Classical spins with Dzyaloshinskii–Moriya and single-ion terms on the fcc lattice, with J₁, D₁ and A

The infinite fcc lattice consists of the integer points (x, y, z) with x + y + z even, with metric R² = x² + y² + z². Each site has a classical unit vector S in three dimensions, and each pair of class 1 has the energy J₁ S·S′ + D₁ n·(S×S′). For the separation (x, y, z) from S to S′, n is the shortest integer vector along it. Each site adds A S_z².

class | R² | example | pairs per site
1 | 2 | (0,0,0) to (1,1,0) | 6

Bound the ground-state energy per site, E₀, for (J₁, D₁, A) = (−1, 5, −2), (1, 4, −3), (5, −5, 2) and (6, 1, 2).

Decimal bounds are rounded outwards (lower ones down, upper ones up). Gaps come from the printed bounds.

The Luttinger–Tisza method relaxes |S| = 1 on every site to ⟨|S|²⟩ = 1 on average. The energy is then a quadratic form in Fourier modes, so E₀ ≥ min λ(k), where λ is the lowest eigenvalue of Λ = ½ Σ M e^(ik·r), summed over the separations r, with M the matrix of a bond S·MS′ (and twice the single-ion matrix at r = 0). Here k·r = ux + vy + wz. The nonzero upper entries are
Λ(x,x) = Λ(y,y) = 2J₁(cos u cos v + cos u cos w + cos v cos w)
Λ(x,y) = 2D₁(i cos u sin w + i cos v sin w)
Λ(x,z) = −2D₁(i cos u sin v + i sin v cos w)
Λ(y,z) = 2D₁(i sin u cos v + i sin u cos w)
Λ(z,z) = 2J₁(cos u cos v + cos u cos w + cos v cos w) + A

Symmetric points of the zone, with some exact eigenvalues, are:
k₁ = (0°, 0°, 0°): 6J₁ (×2), 6J₁ + A
k₂ = (180°, 0°, 0°): −2J₁ (×2), A − 2J₁
k₃ = (0°, 0°, 180°): −2J₁ (×2), A − 2J₁
k₄ = (180°, 0°, 90°): −2J₁ (×2), A − 2J₁
k₅ = (90°, 90°, 90°): 0 (×2), A

For (−1, 5, −2), the largest singular value of M is √51 in class 1, and the single-ion term is at least −2, so term by term E₀ ≥ −6·√51 − 2 ≥ −44.85.
In floating point, λ = −8, 0, 0, 0, −2 at the symmetric points. The least found is −23.4216, at k = (78.7°, 0°, 0°). A grid of N steps along each reciprocal period misses at most B(2π/N)²/8, where B sums bounds on Λ's second derivatives in those phases. With B = 69, the grids N = 8, 64, 8192 (refined only where needed, in interval arithmetic) have the least λ = −23.0250, −23.4215, −23.42156, and so prove E₀ ≥ −28.4, −23.505, −23.4216, in 0.7 s. The eigenvector there is elliptical, with axis ratio 0.95.
Coplanar spins, optimized in the 8-site cell with periods (1,0,1), (2,0,−2), (0,4,0) (directions not listed), have energies per site, coupling by coupling, of (−2, −19.97479, −1.05020) and E ≤ −23.0249. Coplanar spins at azimuth k·r on the site at r, with k = (0°, −78.7°, 0°), all at polar angle 90° (as whenever none is given), turning right-handedly about (0,1,0) and averaged over a common phase, have energies (−2.78378, −19.61229, −1) and E ≤ −23.3960. So −23.4216 ≤ E₀ ≤ −23.3960. Relative to the size of the upper bound, the gaps were 92% (terms) and 0.11% (Luttinger–Tisza).

For (1, 4, −3), the largest singular value of M is √33 in class 1, and the single-ion term is at least −3, so term by term E₀ ≥ −6·√33 − 3 ≥ −37.47.
Here λ = 3, −5, −5, −5, −3 at the symmetric points. The least found is −16.0647, at k = (104.1°, 0°, 0°). With B = 57, the grids N = 8, 64, 8192 have the least λ = −15.5702, −16.0549, −16.0647, and so prove E₀ ≥ −20.0, −16.124, −16.0648, in 0.6 s. The eigenvector there is elliptical, with axis ratio 0.91.
Coplanar spins, optimized in the 8-site cell with periods (1,0,1), (2,0,−2), (0,4,0) (directions not listed), have energies (2, −15.9303, −1.6398) and E ≤ −15.5701. Coplanar spins with k = (−104°, 0°, 0°), turning right-handedly about (1,0,0) and averaged over a common phase, have energies (1.0323, −15.5247, −3/2) and E ≤ −15.9924. So −16.0648 ≤ E₀ ≤ −15.9924. The gaps were 134% (terms) and 0.45% (Luttinger–Tisza).

For (5, −5, 2), the largest singular value of M is √75 in class 1, and the single-ion term is at least 0, so term by term E₀ ≥ −6·√75 ≥ −51.97.
Here λ = 30, −10, −10, −10, 0 at the symmetric points. The least found is −18.2843, at k = (0°, 0°, 135°). With B = 105, the grids N = 8, 64, 8192 each have the least λ = −18.28427, and so prove E₀ ≥ −26.4, −18.42, −18.2843, in 0.6 s.
Coplanar spins with k = (0°, 0°, 135°), turning right-handedly about (0,0,1) and averaged over a common phase, have energies (−4.1421, −14.1421, 0) and E ≤ −18.2842. So −18.2843 ≤ E₀ ≤ −18.2842. The gaps were 184% (terms) and 0.00055% (Luttinger–Tisza, all from the grid and rounding).

For (6, 1, 2), the largest singular value of M is √38 in class 1, and the single-ion term is at least 0, so term by term E₀ ≥ −6·√38 ≥ −36.99.
Here λ = 36, −12, −12, −12, 0 at the symmetric points. The least found is −12.3311, at k = (0°, 0°, 170.5°). With B = 66, the grids N = 8, 64, 8192 have the least λ = −12, −12.3267, −12.3310, and so prove E₀ ≥ −17.1, −12.407, −12.3311, in 3 s.
Collinear spins with periods (1,0,1), (1,0,−1), (0,2,0), pointing along [−1,0,0] at (0,0,0); [1,0,0] at (1,1,0), have energies (−12, 0, 0) and E = −12. Coplanar spins with k = (0°, 0°, −170.5°), turning right-handedly about (0,0,1) and averaged over a common phase, have energies (−11.67085, −0.66019, 0) and E ≤ −12.3310. So −12.3311 ≤ E₀ ≤ −12.3310. The gaps were 200% (terms) and 0.00081% (Luttinger–Tisza, all from the grid and rounding).